Zero-range trimers of one atom each of ⁸⁸Sr, ²³Na and ⁶Li

One atom each of ⁸⁸Sr, ²³Na and ⁶Li are at rest in the continuum, with orbital angular momentum L = 0. Units are such that ħ²/2m = 3/44, 6/23 and 1. The ⁸⁸Sr–²³Na, ⁸⁸Sr–⁶Li and ²³Na–⁶Li pairs have zero-range s-wave forces, which act only while the third particle's wave number q is below Λ = 1. The scattering length is a₁ = −20, −100, −1000, ∞, 5000, 100 or 10 for the first, with a₂ = 200 and a₃ = ∞. Enclose the trimers' energies E = −B.

Bounds and ranges are rounded outwards (lower ends down, upper ends up), with λ and each entry of Schur's maximum rounded up. Percentage excesses come from the printed bounds.

Counting levels. Below the dimer threshold, the number of levels under −B equals the number of eigenvalues above 1 of the Skorniakov–Ter-Martirosian kernel K(q, q′) on 0 < q < Λ (Birman–Schwinger). With k = ħ²/2m, a pair ij and its spectator l have kinetic energy κp² + νq², where κ = kᵢ + kⱼ and ν = kₗ + kᵢkⱼ/κ, and d(q) is the pair's inverse scattering amplitude. Passing a particle k from a pair κ to a pair κ′ contributes w/(π sin φ) times the Legendre function Q₀(z) = artanh(1/z), where sin φ = k/√(κκ′) and w counts the exchanges:
⁸⁸Sr–²³Na has κ ≈ 0.3291 and ν = 39/37, so d₁(q) = √(3.203q² + 3.039B) − 1/a₁;
⁸⁸Sr–⁶Li has κ = 47/44 and ν ≈ 0.3247, so d₂(q) = √(0.3040q² + (44/47)B) − 1/a₂;
²³Na–⁶Li has κ = 29/23 and ν ≈ 0.2751, so d₃(q) = √(0.2182q² + (23/29)B) − 1/a₃;
w = 1 and sin φ ≈ 0.1150 give K₁₂ ≈ 2.768 Q₀[((47/44)q² + 0.3291q′² + B)/((3/22)qq′)]/√(d₁(q) d₂(q′));
w = 1 and sin φ ≈ 0.4050 give K₁₃ ≈ 0.7859 Q₀[((29/23)q² + 0.3291q′² + B)/((12/23)qq′)]/√(d₁(q) d₃(q′));
w = 1 and sin φ ≈ 0.8617 give K₂₃ ≈ 0.3694 Q₀[((29/23)q² + (47/44)q′² + B)/(2qq′)]/√(d₂(q) d₃(q′)).
K is symmetric, and its other blocks vanish. These decimals are rounded, and everything is calculated from the unrounded κ, ν and sin φ.

Scale invariance. At B = 1/a = 0 and without the cut-off, each block multiplies q^(is − 1/2) by 2w sinh(φs)/[s sin 2φ cosh(πs/2)], with q measured in units of √κ. At s = 0 these form the matrix [0, 1.0089, 1.1261; 1.0089, 0, 2.3751; 1.1261, 2.3751, 0], whose top eigenvalue is at most λ = 3.109. It falls to 1 at s₀ ∈ [1.27459, 1.27460], so when every a is infinite there is an Efimov tower, with energy ratios tending to exp(2π/s₀) ≈ 138.3. Since Q₀ is positive and falls as B grows, Schur's test rules out levels below −B if d(q) ≥ λq√(ν/κ) for all q < Λ. Take a₁ = −100, where the threshold is at B ≈ 2.670×10⁻⁵. The worst q is Λ, so B ≤ max of κ(λΛ√(ν/κ) + 1/a)² − νΛ², that is of 9.10, 2.84 and 2.39.

Sharper tests. A trace of K² or K⁴ below 1 also excludes levels. For two-sided bounds, K is interpolated at n Gauss points on each of about 8 panels (more at shallower depths). Analyticity bounds the error in the Hilbert–Schmidt norm by a δ ∝ 3⁻ⁿ, and no eigenvalue moves by more. For the lowest level:
test | B ≥ | B ≤ | its excess over the best lower bound | time
Schur's test | – | 9.10 | 18752% | <0.01 s
tr K² < 1 | – | 0.0955 | 98% | 0.2 s
tr K⁴ < 1 | – | 0.0606 | 26% | 0.2 s
n = 7, δ ≈ 0.078 | 0.026 | 0.065 | 35% | 0.3 s
n = 10, δ ≈ 0.0029 | 0.0477 | 0.0489 | 1.3% | 0.3 s
n = 14, δ ≈ 3.5×10⁻⁵ | 0.048264 | 0.048279 | 0.016% | 0.4 s
n = 19, δ ≈ 1.5×10⁻⁷ | 0.04827137 | 0.04827151 | 0.00029% | 0.6 s
At that level K's largest eigenvalues in size are about 1.000, −0.782, −0.224, 0.178 and −0.154; all but the 1 are slack in the traces. The leading eigenvector is 18% ⁸⁸Sr–²³Na, 41% ⁸⁸Sr–⁶Li and 41% ²³Na–⁶Li. As the depth below threshold shrinks, the three highest eigenvalues rise (uncertified; the trace runs over all, unrounded):
depth | first | second | third | tr K²
5 | 0.0235 | 9.4×10⁻⁵ | 7.4×10⁻⁷ | 0.0009208
0.5 | 0.2782 | 0.0148 | 0.00130 | 0.1288
0.05 | 0.9879 | 0.1735 | 0.0408 | 1.678
0.005 | 1.666 | 0.5279 | 0.1816 | 5.165
0.0005 | 2.119 | 0.9399 | 0.4061 | 9.380
5×10⁻⁶ | 2.607 | 1.577 | 0.8509 | 17.80
5×10⁻⁸ | 2.738 | 1.738 | 0.9629 | 20.72

The spectrum, with n = 19 (14 for the last column) and up to five levels. Depths are measured from the threshold.
a₁ | threshold B | depths of the levels | any other is shallower than
−20 | 2.670×10⁻⁵ | [0.04693, 0.04694]; [0.0002954, 0.0002955] | 3×10⁻⁹
−100 | 2.670×10⁻⁵ | [0.04824, 0.04825]; [0.0003546, 0.0003547] | 3×10⁻⁹
−1000 | 2.670×10⁻⁵ | [0.04855, 0.04856]; [0.0003762, 0.0003763] | 3×10⁻⁹
∞ | 2.670×10⁻⁵ | [0.04859, 0.04860]; [0.0003789, 0.0003790] | 3×10⁻⁹
5000 | 2.670×10⁻⁵ | [0.04859, 0.04860]; [0.0003795, 0.0003796] | 3×10⁻⁹
100 | 3.291×10⁻⁵ | [0.04894, 0.04895]; [0.0004045, 0.0004046] | 3×10⁻⁹
10 | 0.003291 | [0.04932, 0.04933] | 3×10⁻⁷